Ising model on the stretched triangular lattice, with J₁, J₂, W and h

The infinite stretched triangular lattice consists of the integer points (x, y) with x + y even, with metric R² = x² + 5y². Each site has a spin σ = ±1, and H = Σ J σᵢσⱼ + Σ W σᵢσⱼσₖ − Σ h σᵢ, counting each pair once, with couplings labelled by symmetry class. W acts on every image of the triangle (−2,0), (0,0), (1,1) (4 per site).

class | R² | example | pairs per site
1 | 4 | (0,0) to (2,0) | 1
2 | 6 | (0,0) to (1,1) | 2

Bound the ground-state energy per site, E₀, for (J₁, J₂, W, h) = (4, −1, 1, 1), (3, 1, −1, 1) and (3, 2, 1, 7).

With spatial averages M = ⟨σ⟩, C = ⟨σᵢσⱼ⟩ and T = ⟨σᵢσⱼσₖ⟩, the energy per site is E = J₁C₁ + 2J₂C₂ + 4WT − hM. An inequality that holds in every state of a small cluster can be averaged over all the cluster's symmetry images. That makes it a linear constraint on these moments in any configuration, periodic or not. Below, a, b, c, … are the values on a cluster's sites, in order, and brackets give the classes of their pairs. Each step adds a constraint that the last optimum violates, and minimizes E again. The steps were picked from a wider search, with the final certificate known.

For (4, −1, 1, 1), E = −M + 4C₁ − 2C₂ + 4T. Term by term, E ≥ −11 at the moments (M, C₁, C₂, T) = (1, −1, 1, −1).
On the pair a (0,0), b (2,0) [in class 1], L₁ = ⟨(1−a)(1−b)⟩ = 1 − 2M + C₁ ≥ 0. It was −2 at the last optimum; now linear programming gives E ≥ −10 at (0, −1, 1, −1).
On the triangle a (0,0), b (2,0), c (1,1) [ab in class 1; ac, bc in 2], ⟨(a+b−c)²⟩ = 3 + 2C₁ − 4C₂ ≥ 1, as the sum is odd, so L₂ = 1 + C₁ − 2C₂ ≥ 0. It was −2; now E ≥ −8 at (0, −1, 0, −1).
On (−2,0), (0,0), (1,1) [ab in class 1; abc in T], ⟨(1−a)(1−b)(1+c) + (1+a)(1+b)(1+c)⟩ = 2 + 2M + 2C₁ + 2T, so L₃ = 1 + M + C₁ + T ≥ 0. It was −1; now E ≥ −19/3 at (1/3, −1/3, 1/3, −1).
On (−2,0), (0,0), (1,1) [bc in class 2; abc in T], ⟨(1−a)(1−b)(1+c) + (1−a)(1+b)(1−c)⟩ = 2 − 2M − 2C₂ + 2T, so L₄ = 1 − M − C₂ + T ≥ 0. It was −2/3; now E ≥ −27/5 at (1/5, −3/5, 1/5, −3/5).
The certificate is E + 27/5 = (11/10)L₁ + (3/10)L₂ + (13/5)L₃ + (7/5)L₄, in which no term is negative. From above, a search of periodic cells suggests σ = −1 only where x ≡ 0, 1 mod 5 (5-site cell). Per cell 4 of 5 and 4 of 10 pairs are antiparallel, which matches the optimum, so E₀ = −27/5.
Relative to the ordering energy (a uniformly random configuration’s energy minus this one’s), 27/5, the gap went 104%, 85%, 48%, 17%, 0, and dropping one constraint reopens it to 30% (L₁), 11% (L₂), 48% (L₃) or 17% (L₄). For general couplings the multipliers are (4J₁ + 4J₂ − 4W + 3h)/10 on L₁, (2J₁ − 8J₂ − 12W − h)/10 on L₂, (2J₁ + 2J₂ + 8W − h)/5 on L₃ and (12W + h − 2J₁ − 2J₂)/5 on L₄. Varying J₂ alone, the proof holds for −15/4 ≤ J₂ ≤ −5/8. Below −15/4 the structure is beaten by σ = −1 everywhere, with moments (−1, 1, 1, −1).

For (3, 1, −1, 1), E = −M + 3C₁ + 2C₂ − 4T. With L₁ to L₄, E ≥ −9 at (0, −1, −1, 1).
On the sites of L₂, (a+b+c)² ≥ 1 gives L₅ = 1 + C₁ + 2C₂ ≥ 0. It was −2; now E ≥ −7 at (0, −1, 0, 1).
On the sites of L₃, ⟨(1−a)(1−b)(1−c) + (1+a)(1+b)(1−c)⟩ = 2 − 2M + 2C₁ − 2T, so L₆ = 1 − M + C₁ − T ≥ 0. It was −1; now E ≥ −6 at (−1, −1, 0, 1).
On the sites of L₁, L₇ = ⟨(1+a)(1+b)⟩ = 1 + 2M + C₁ ≥ 0. It was −2; now E ≥ −16/3 at (−1/3, −1/3, −1/3, 1).
On the parallelogram a (0,0), b (2,0), c (−1,1), d (1,1), add these lines, whose means follow the arrows:
  ad → C₂
  −(abc + bcd) → −2T
Over 2⁴ states the least sum is −1, so L₈ = 1 + C₂ − 2T ≥ 0. It was −4/3; now E ≥ −4 at (−1/7, −5/7, −1/7, 3/7).
On the sites of L₈, add:
  a + d → 2M
  ab + cd → 2C₁
  2ad + ac + bd → 4C₂
  −(abc + bcd) → −2T
Over 2⁴ states the least sum is −2, so L₉ = 1 + M + C₁ + 2C₂ − T ≥ 0. It was −4/7; now E ≥ −18/5 at (−1/5, −3/5, 1/5, 3/5).
The certificate is E + 18/5 = (21/10)L₆ + (1/5)L₇ + (3/5)L₈ + (7/10)L₉. Take σ = +1 only where x ≡ 0, 1 mod 5 (5-site cell). Per cell 4 of 5 and 4 of 10 pairs are antiparallel, which matches the optimum, so E₀ = −18/5.
Relative to the ordering energy, 18/5, the gap went 150%, 94%, 67%, 48%, 11%, 0, and dropping one constraint reopens it to 23% (L₆), 11% (L₈) or 11% (L₉). Dropping just L₇ costs nothing. The simpler choice of σ = −1 only where x ≡ 0 mod 3 (3-site cell) has moments (1/3, −1/3, −1/3, 1/3), so the certificate's nonzero term is L₇ = 4/3, and it lies (1/5)·(4/3) = 4/15 above the lower bound.

For (3, 2, 1, 7), E = −7M + 3C₁ + 4C₂ + 4T. With L₁ to L₉, E ≥ −12 at (1, 1, −1, −1).
On (0,0), (1,1) [in class 2], L₁₀ = ⟨(1−a)(1−b)⟩ = 1 − 2M + C₂ ≥ 0. It was −2; now E ≥ −26/3 at (1/3, −1/3, −1/3, −1).
On the sites of L₈, add:
  −(a + d) → −2M
  ab + cd → 2C₁
  2ad + ac + bd → 4C₂
  abc + bcd → 2T
Over 2⁴ states the least sum is −2, so L₁₁ = 1 − M + C₁ + 2C₂ + T ≥ 0. It was −4/3; now E ≥ −11/2 at (1/2, 0, 0, −1/2).
The certificate is E + 11/2 = (5/8)L₁ + (13/8)L₄ + (7/8)L₁₀ + (19/8)L₁₁. Take σ = −1 only at (0,0), with periods (4,0), (2,2) (4-site cell). Per cell 2 of 4 and 4 of 8 pairs are antiparallel, which matches the optimum, so E₀ = −11/2.
Relative to the ordering energy, 11/2, the gap went 118%, 58%, 0, and dropping one constraint reopens it to 9.1% (L₁), 24% (L₄), 21% (L₁₀) or 58% (L₁₁). For general couplings the multipliers are (6J₁ − 4J₂ − 12W + h)/8 on L₁, (20W + h − 2J₁ − 4J₂)/8 on L₄, (4J₂ + 3h − 6J₁ − 4W)/8 on L₁₀ and (2J₁ + 4J₂ + 12W − h)/8 on L₁₁. Varying J₂ alone, the proof holds for 1/4 ≤ J₂ ≤ 13/4. Below 1/4 the structure is beaten by σ = −1 only where x ≡ 0, 1 mod 5 (5-site cell), with moments (1/5, −3/5, 1/5, −3/5).

The searches whose results were kept took 0.6 s.